Jaynes–Cummings–Hubbard model on the plane of coupled ladders at filling 1

Each site of the infinite plane of coupled ladders (a square lattice whose horizontal bonds are, column by column, rungs and links) holds any number of photons a, and one two-level atom with lowering operator σ, so that n = a†a + σ†σ counts excitations. A site has 2 leg bonds, 1 rung bond and 1 link bond.
H = −Σ_leg K_ij − 2 Σ_rung K_ij − ½ Σ_link K_ij + Σ u_i, with K_ij = a_i†a_j + h.c. and u = −60(a†σ + σ†a).
Bound e, the lowest energy per site at mean density ⟨n⟩ = 1.

Bounds and percentage ranges are rounded outwards (lower ends down, upper ends up). Gaps and other percentages come from the printed numbers.

Anderson's bound writes H as a sum of overlapping cluster Hamiltonians h, each at least its lowest level. A chemical potential handles the density: replacing u by v = u + 32n shifts e by 32. Each h conserves N = Σ n, so small N can be diagonalized (levels at or near the minimum are rounded down, to certified floors). For the tail of large N, h is bounded by a sum of one-site floors, since ±K_ij ≤ n_i + n_j, and a tangent to the lower polariton, −60√n, gives u ≥ −45 − 20n.
A leg bond has h = −K₁₂ + (2/9)(v₁ + v₂). On |σ, σ⟩, |a, σ⟩, |a, a⟩, |aσ, 0⟩, |a², 0⟩ (symmetrized) it is [128/9, −(40/3)√2, 0, 0, 0; −(40/3)√2, 128/9, −(40/3)√2, −1, 0; 0, −(40/3)√2, 128/9, 0, −2; 0, −1, 0, 128/9, −(40/3)√2; 0, 0, −2, −(40/3)√2, 128/9]. For N = 0…4 the lowest levels are 0, −6.732, −12.6286, −12.436, −11.449. For whole n the floor is (5/3)n − 10 ≥ 1.6n − 10 on each end, so h ≥ 1.6N − 20, which is at least −12 from N = 5 on.
A rung bond has 2 times the h of a leg bond.
A link bond has 1/2 times the h of a leg bond.
So e ≥ −32 − 12.6286 + 1/2 × (−25.2572) + 1/2 × (−6.3143) ≥ −60.415.

Trial states bound e from above. The best Gutzwiller product of one-site states that was found has n = 1. On-site energy −60 and hopping 0 give e ≤ −60.000. Products of clusters of 2 sites, holding all the rung bonds, give −60.083. Those of 4 sites, holding 1/2 of the leg bonds and all the rung bonds, give −60.104. A pair gas starts from n = 1 everywhere, each site in its lowest state, with energy −60. Exciting a bond to the normalized first-order correction to its two sites costs Δ = 600/17, with matrix element τ = 1.213, 2.425 and 0.6063 on leg, rung and link bonds. Let ψ be the square root of a distribution that excites disjoint bonds with weight y² each, y = 0.034, 0.068 and 0.017. As ψ ≥ 0 and no off-diagonal element of H is positive, other hops can be dropped, and a bond that is excited with probability w adds at most w(Δ − 2τ/y). The monomer–dimer recursion gives w ≥ 0.001140, 0.004579 and 0.0002849. With 1, 1/2 and 1/2 bonds per site that adds at most −0.128, so e ≤ −60.128.

In the table, a cluster's bonds first have equal weights within a class, each with its share of its ends. Then each u, n and bond gets its own weight. The chemical potential is optimized for every entry. Sectors up to the listed N (lower for a row's smaller clusters) are certified one by one, on symmetric states, which hold the lowest level by Perron–Frobenius. A star is all the bonds at one site. An asterisk means that the tail's floor is reached, so a higher N could do better. Gaps from the reweighted bounds to −60.128 are relative to T = 0.255, the size of the retained hopping energy in the pair gas.
clusters | sites | N ≤ | states in the largest sector | e ≥ (equal) | e ≥ (reweighted) | gap | seconds
bonds | 2, 2, 2 | 18 | 37 | −60.415 | −60.415 | 113% | 0.2
pairs of adjacent bonds of one class + rung bonds + link bonds | 3, 2, 2 | 16 | 529 | −60.357 | −60.334 | 81% | 1
4-rings | 4, 4 | 10 | 695 | −60.238 | −60.219 | 36% | 0.8
stars | 5 | 19 | 92702 | −65.005* | −60.164* | 14% | 78

For the stars, leaving the weights of n or of u unoptimized gives −60.198 or −60.197. With all weights free, also making equivalent sites agree on every P(n) up to n = 4 gives −60.152. Thus −60.152 ≤ e ≤ −60.128, and the Gutzwiller bound is too high by 50% to 60% of T.

With the hopping scaled by s, using reweighted 4-rings (the Gutzwiller bound stays at −60):
s | e ≥
1/4 | −60.014
1/2 | −60.054
3/4 | −60.122
5/4 | −60.346
3/2 | −60.505
2 | −60.926
As e is concave in s, the true hopping energy at s = 1 is at least (−60.505 + 60.128)/0.5 = −0.754 and at most (−60.128 + 60.014)/0.75 = −0.152.